He⁺ in a hard sphere with a square-planar field

In atomic units and without spin, H = ½p² − 2/r + 0.01(x⁴ − 6x²y² + y⁴) in the continuum ball r < 3, with ψ = 0 at its wall. Enclose E, the lowest level with L_z ≡ 2 mod 4, odd parity in y and even parity in z. Levels are counted within that sector.

Bounds are rounded outwards (lower ones and floors down, upper ones up). Gaps come from the printed numbers.

Split off U = 0.01(x⁴ − 6x²y² + y⁴), which is at least −0.81 in the ball. The rest separates, and local energies bound its first levels:
level | orbital (m) | at least | with U = −0.81
1 | 3d (2) | 0.721 | −0.089
2 | 5g (2) | 2.750 | 1.940
3 | 4d (2) | 3.208 | 2.398
4 | 7i (2) | 5.237 | 4.427

Try f = r²(3 − r)Y(2, 2), where Y(ℓ, m) are normalized spherical harmonics with Condon–Shortley signs, taken real and going as sin mφ.
  (x⁴ − 6x²y² + y⁴)Y(2, 2) = r⁴[−(8/21)Y(2, 2) + (16√3/231)Y(4, 2) + (4√10010/1001)Y(6, 6) − (0.017970)Y(6, 2)], and ⟨r⁴⟩ = 3402/143.
With ⟨½p²⟩ = 2 and ⟨1/r⟩ = 1/2, E ≤ 2 − 1 − 0.090629 ≤ 0.910, and the variance is 1.818. Temple's bound E ≥ ⟨H⟩ − variance/(ρ − ⟨H⟩) needs a floor ρ under level 2 but above ⟨H⟩, and 1.940 is one.

To raise it, replace U by sU − 0.81(1 − s), so that every level rises with s. A floor ρ for one level then stays valid at larger s. There, each negative root of (H − ρ)v = μ(H − ρ)²v in a basis gives a floor ρ + 1/μ for one of the levels below (Lehmann). With 100 polynomials, and each s chosen beforehand from their Ritz values:
s | floor used | new floors, from level 1 | seconds, given the matrices
1 | 4.427 for level 4 | 0.659, 2.696, 3.142 | 0.006
With ρ = 2.696 as the floor for level 2, the single function f gives about 0.9094 − 1.818/1.787, so E ≥ −0.2. Two orthogonal functions, each normalized, do better:
function | row of H | row of H² | coefficient
r²(3 − r)Y(2, 2) | 0.9094, 0.9088 | 2.6451, 9.0451 | 100
r²(3 − r)(r − 21/10)Y(2, 2) | 0.9088, 4.0441 | 9.0451, 38.1949 | −23
That mixture has ⟨H⟩ ≈ 7052.8489/10529 ≈ 0.6698, ⟨H²⟩ ≈ 5048.6421/10529 ≈ 0.4795 and variance 0.0309, so 0.654 ≤ E ≤ 0.670.

Lehmann's lower bound is Temple's for the best mixture. Here it and Ritz's upper bound use polynomials in r, x, y and z that vanish at the wall, and Δ ≈ 2.04 is the distance to level 2.
degree | functions | Lehmann from 1.940 | Lehmann from 2.696 | Ritz | gap/Δ | seconds, given the matrices
3 | 1 | −0.9 | −0.2 | 1.0 | 0.59 | 0.004
4 | 2 | 0.645 | 0.654 | 0.665 | 0.0054 | 0.004
5 | 4 | 0.6556 | 0.6578 | 0.6613 | 0.0017 | 0.005
6 | 6 | 0.6557 | 0.6578 | 0.6613 | 0.0017 | 0.004
7 | 10 | 0.6570 | 0.6586 | 0.6602 | 7.8e-4 | 0.004
9 | 20 | 0.6597456 | 0.6597490 | 0.6597540 | 2.5e-6 | 0.005
11 | 35 | 0.6597496 | 0.6597510 | 0.6597534 | 1.2e-6 | 0.005
13 | 56 | 0.6597531306 | 0.6597531316 | 0.6597531333 | 8.3e-10 | 0.007

The best function has ⟨x⁴ − 6x²y² + y⁴⟩ ≈ −6.43 (f has −9.06), and its largest weights are 0.99953 on Y(2, 2), 3.2e-4 on Y(6, 6), 1.4e-4 on Y(4, 2) and 9.5e-7 on Y(6, 2) (uncertified).

Scaling the applied field:
factor | steps in s | level 2's floor before | after | lower | upper
0.1 | 0 | 2.669 | 2.669 | 0.71543 | 0.71544
0.3 | 1 | 2.507 | 2.734 | 0.70343 | 0.70344
0.7 | 1 | 2.183 | 2.607 | 0.67879 | 0.67880
1 | 1 | 1.940 | 2.696 | 0.65975 | 0.65976
1.3 | 1 | 1.697 | 2.679 | 0.64021 | 0.64022